Quantum Max Cut on a graph with 6 vertices and 13 edges, with weights

On 6 qubits, hᵢⱼ = (1 − SWAPᵢⱼ)/2 projects on a singlet. Bound the top eigenvalue λ of Σ w hᵢⱼ over the 13 edges:
w = 3 on 2–3, 2–5, 3–4, 5–6
w = 2 on 1–3, 1–5, 4–6
w = 1 on 1–2, 2–4, 2–6, 3–5, 3–6, 4–5

Bounds are rounded outwards (lower ones down, upper ones up). Percentages come from the printed bounds, and the share of λ that the matching achieves is rounded down.

Any state's score bounds λ from below. A maximum cut, {1,2,4,6} | {3,5}, misses 1–2, 2–4, 2–6, 3–5, 4–6, and scores 18/2 as a product state. Singlets on the matching 1–2, 3–4, 5–6 leave 1/4 on the other edges, and score 7 + 17/4 = 11.25.

From above, a star of d edges has Σh ≤ (d+1)/2, so the positive parts of 2⟨h⟩ − 1 form a fractional matching. Its dual, yᵢ + yⱼ ≥ w with y = 2 on {3,5} and 1 on {2,4,6} (0 elsewhere), gives λ ≤ (24 + 7)/2 = 15.5.

Squares of Hermitian operators are nonnegative, and expand by h² = h and {hᵢⱼ, hᵢₖ} = (hᵢⱼ + hᵢₖ − hⱼₖ)/2. Images are under (3 5)(4 6).
  (8 − 4h₁₃ − 5h₂₃ − 3h₃₄ − h₃₅)² = 64 − 30h₁₃ − 35h₂₃ − 24h₃₄ − 9h₃₅ − 10h₁₂ − 6h₁₄ − 2h₁₅ − 7.5h₂₄ − 2.5h₂₅ − 1.5h₄₅, weight 12, 2 images
  (3 − 2(h₂₃ + h₂₄ + h₃₄))² = 9 − 6(h₂₃ + h₂₄ + h₃₄), weight 17, 2 images
  (3 − 2(h₂₃ + h₂₅ + h₃₅))² = 9 − 6(h₂₃ + h₂₅ + h₃₅), weight 4
  (3 − 2(h₃₄ + h₃₆ + h₄₆))² = 9 − 6(h₃₄ + h₃₆ + h₄₆), weight 31, 2 images
The weighted sum is ≥ 0, with constant 2×12×64 + 2×17×9 + 4×9 + 2×31×9 = 2436. Dropping non-edges, each coefficient of −h should reach 192w:
  1–2: 2×12×10 = 240
  1–3, 1–5: 12×30 + 12×2 = 384
  2–3, 2–5: 12×35 + 12×2.5 + 17×6 + 4×6 = 576
  2–4, 2–6: 12×7.5 + 17×6 = 192
  3–4, 5–6: 12×24 + 17×6 + 31×6 = 576
  3–5: 2×12×9 + 4×6 = 240
  3–6, 4–5: 12×1.5 + 31×6 = 204
  4–6: 2×31×6 = 372, short by 12
Since h ≤ 1, λ ≤ (2436 + 12)/192 = 12.75.

Diagonalization certifies 12.19258 ≤ λ ≤ 12.19259. Measured from the lower end, the stars are 27% off and these squares 4.6%. At level k of a hierarchy, a semidefinite program finds the best sum of squares of degree-k polynomials in Paulis or swaps:
  Pauli level 1 (9 moments): λ ≤ 15.4657, 27% off
  swap level 1 (34 moments): λ ≤ 12.2651, 0.59% off
  Pauli level 2 (34 moments): λ ≤ 12.1945, 0.016% off
  swap level 2 (43 moments, 0.3 s): λ ≤ 12.19259, <0.001% off

Uncertified ⟨h⟩ at swap level 1 (in brackets, the top eigenstate), for one edge of each symmetry class: 0.04 (0.00) on 1–2, 0.66 (0.73) on 1–3, 0.69 (0.73) on 2–3, 0.23 (0.27) on 2–4, 0.49 (0.34) on 3–4, 0.09 (0.04) on 3–5, 0.17 (0.16) on 3–6, 0.79 (0.96) on 4–6. The relaxation puts 4.053 on the 10 pairs within {2…6}, where a total spin ≥ 1/2 allows (5 − 1)(5 + 3)/8 = 4. That constraint alone gives 12.2463, closing 26% of the gap.

Total spin 3 scores 0. For each lower total spin S, the top eigenvalue, and its bound from swap level 1 with ⟨hS²⟩ = S(S+1)⟨h⟩ imposed:
  S = 2, irrep [5,1], dimension 6 − 1 = 5: 7; bound 7.001
  S = 1, irrep [4,2], dimension 15 − 6 = 9: 11.754; bound 11.758
  S = 0, irrep [3,3], dimension 20 − 15 = 5: x/2 ≈ 12.193, where x² − 38x + 332 = 0; bound 12.193
Only S = 0 has a bound reaching λ.

By the printed squares alone, the matching achieves 11.25/12.75 ≥ 88.2% of λ.